Lowest level of a quantum-well structure with 350 meV barriers

In this cross-section the outer rectangles reach to infinity. The inner columns are 6, 5 and 8 nm wide, and the inner rows, from the top, 4 and 8 nm high.

  1    2    3    4    5
  6    7    8   [9]  10
[11] [12] [13] [14]  15
 16  [17]  18   19   20

Brackets mark the well material, with V = 0 and effective mass m = 0.067. Elsewhere V = 350 meV and m = 0.1. Bound the lowest level E of −∇·c∇ + V in the plane, where c = (38.1/m) meV·nm², and its binding energy below the continuum of the quantum wells. Where is the coarse lower bound's slack?

Bounds, including those on the binding energy, are rounded outwards (lower ones down, upper ones up). Gaps and binding energies come from the printed bounds.

In meV and nm, c = 568.7 in the well and 381.0 outside. Motion along any one column or row costs at least that line's one-dimensional lowest level ε.

line | well widths | ε ≥
column 1, 6, 11, 16 | 8 nm | 45.3
column 2, 7, 12, 17 | unbounded | 0
column 3, 8, 13, 18 | 8 nm | 45.3
column 4, 9, 14, 19 | 12 nm | 24.5
column 5, 10, 15, 20 | no well | 350
row 1, 2, 3, 4, 5 | no well | 350
row 6, 7, 8, 9, 10 | 8 nm | 45.3
row 11, 12, 13, 14, 15 | unbounded | 0
row 16, 17, 18, 19, 20 | 6 nm | 67.4

The outermost lines put the continuum's edge between 45.391 and 45.392. With ε as the potential along the other axis, and the smaller c throughout, the adiabatic bound is E ≥ 23.6 by columns and 20.9 by rows. Hard walls around an 8 nm strip give E ≤ 568.7×π²/64 ≤ 87.8, too high to show binding.

Hersch's method gives each shared border its own number p, and adds p∫ψ² over that border to the energy on one side and −p∫ψ² on the other, which changes nothing in total. Each rectangle then separates into intervals with these Robin coefficients at their ends (c∂ψ/∂n + pψ = 0), and E is at least the lowest rectangle's level. The table gives each interval's two coefficients and its ground state, with rounded constants and coordinates measured within the rectangle, and adds up the exact levels, each rounded down.

rectangle | x ends: ground state | y ends: ground state | level ≥
1 | (open, −20): exp(0.0525x) | (−340, open): exp(−0.892y) | 350 − 1.1 − 303.5 = 45.4
2 | (20, 110): cos(0.202x − 0.25) | (−350, open): exp(−0.919y) | 350 + 15.5 − 321.6 = 43.9
3 | (−110, −270): cosh(0.711x − 0.43) | (−210, open): exp(−0.551y) | 350 − 192.9 − 115.8 = 41.3
4 | (270, 240): sin(0.290x + 0.39) | (−360, open): exp(−0.945y) | 350 + 32.0 − 340.2 = 41.8
5 | (−240, open): exp(−0.630x) | (−240, open): exp(−0.630y) | 350 − 151.2 − 151.2 = 47.6
6 | (open, −30): exp(0.0787x) | (−340, 340): exp(−0.892y) | 350 − 2.4 − 303.5 = 44.1
7 | (30, 40): cos(0.167x − 0.44) | (−350, 350): exp(−0.919y) | 350 + 10.6 − 321.6 = 39.0
8 | (−40, −130): cosh(0.372x − 0.29) | (−310, 210): cosh(0.814(4−y) + 0.82) | 350 − 52.8 − 252.6 = 44.6
9 | (130, 350): sin(0.243(8−x) + 0.38) | (−90, 360): sin(0.106(4−y) + 0.17) | 33.7 + 6.4 = 40.1
10 | (−350, open): exp(−0.919x) | (−20, 240): sin(0.247(4−y) + 0.37) | 350 − 321.6 + 23.2 = 51.6
11 | (open, −40): exp(0.0703x) | (260, 340): sin(0.272(8−y) + 0.43) | −2.9 + 42.1 = 39.2
12 | (40, 20): cos(0.128x − 0.50) | (90, 350): sin(0.228(8−y) + 0.35) | 9.3 + 29.5 = 38.8
13 | (−20, 20): exp(−0.0352x) | (240, 310): sin(0.266(8−y) + 0.45) | −0.8 + 40.1 = 39.3
14 | (−20, 350): sin(0.138(8−x) + 0.22) | (350, 90): sin(0.228y + 0.35) | 10.7 + 29.5 = 40.2
15 | (−350, open): exp(−0.919x) | (190, 20): sin(0.186y + 0.36) | 350 − 321.6 + 13.1 = 41.5
16 | (open, −220): exp(0.577x) | (open, −260): exp(0.682y) | 350 − 127.1 − 177.5 = 45.4
17 | (220, 240): cos(0.307x − 0.90) | (open, −90): exp(0.158y) | 53.5 − 14.3 = 39.2
18 | (−240, −80): cosh(0.634(5−x) − 0.34) | (open, −240): exp(0.630y) | 350 − 153.4 − 151.2 = 45.4
19 | (80, 280): sin(0.245(8−x) + 0.32) | (open, −350): exp(0.919y) | 350 + 22.8 − 321.6 = 51.2
20 | (−280, open): exp(−0.735x) | (open, −190): exp(0.499y) | 350 − 205.8 − 94.8 = 49.4

Hence E ≥ 38.8, set by rectangle 12. Subdividing tightens this. Each row below uses the optimal p on its grid for the lower bound, and Rayleigh–Ritz with piecewise biquadratic functions for the upper one. Those end in exponential tails.

parts per inner side | per open side | numbers p | lower | upper | gap/binding | time
1 | 1 | 31 | 39.54 | 46.90 | 197% | 8 ms
2 | 2 | 142 | 41.08 | 41.95 | 23% | 20 ms
4 | 4 | 604 | 41.47 | 41.67 | 5.3% | 60 ms
8 | 8 | 2488 | 41.598 | 41.649 | 1.4% | 0.3 s
16 | 17 | 10676 | 41.633 | 41.647 | 0.37% | 2.5 s

It binds by 3.744 to 3.759 meV (the table divides by the first), where the adiabatic bound allows 21.8 and the certificate 6.6.

With undivided rectangles, the best p makes all 20 levels equal, and their Lagrange multipliers act as probabilities. On the best trial state the 20 inequalities have a total slack of 41.647 − 39.54 ≈ 2.1. The shares, uncertified, are:

rectangle | multiplier | trial probability | slack
12 | 27.9% | 30.2% | 12.0%
11 | 25.8% | 25.7% | 6.6%
13 | 18.2% | 18.7% | 9.5%
14 | 11.7% | 12.8% | 7.2%
17 | 10.9% | 7.2% | 10.4%
9 | 2.6% | 2.2% | 2.8%
16 | 0.8% | 0.8% | 28.8%
18 | 0.7% | 0.7% | 16.8%
8 | 0.4% | 0.5% | 4.5%
19 | 0.1% | 0.2% | 1.0%
the other ten together | 0.9% | 1.0% | 0.4%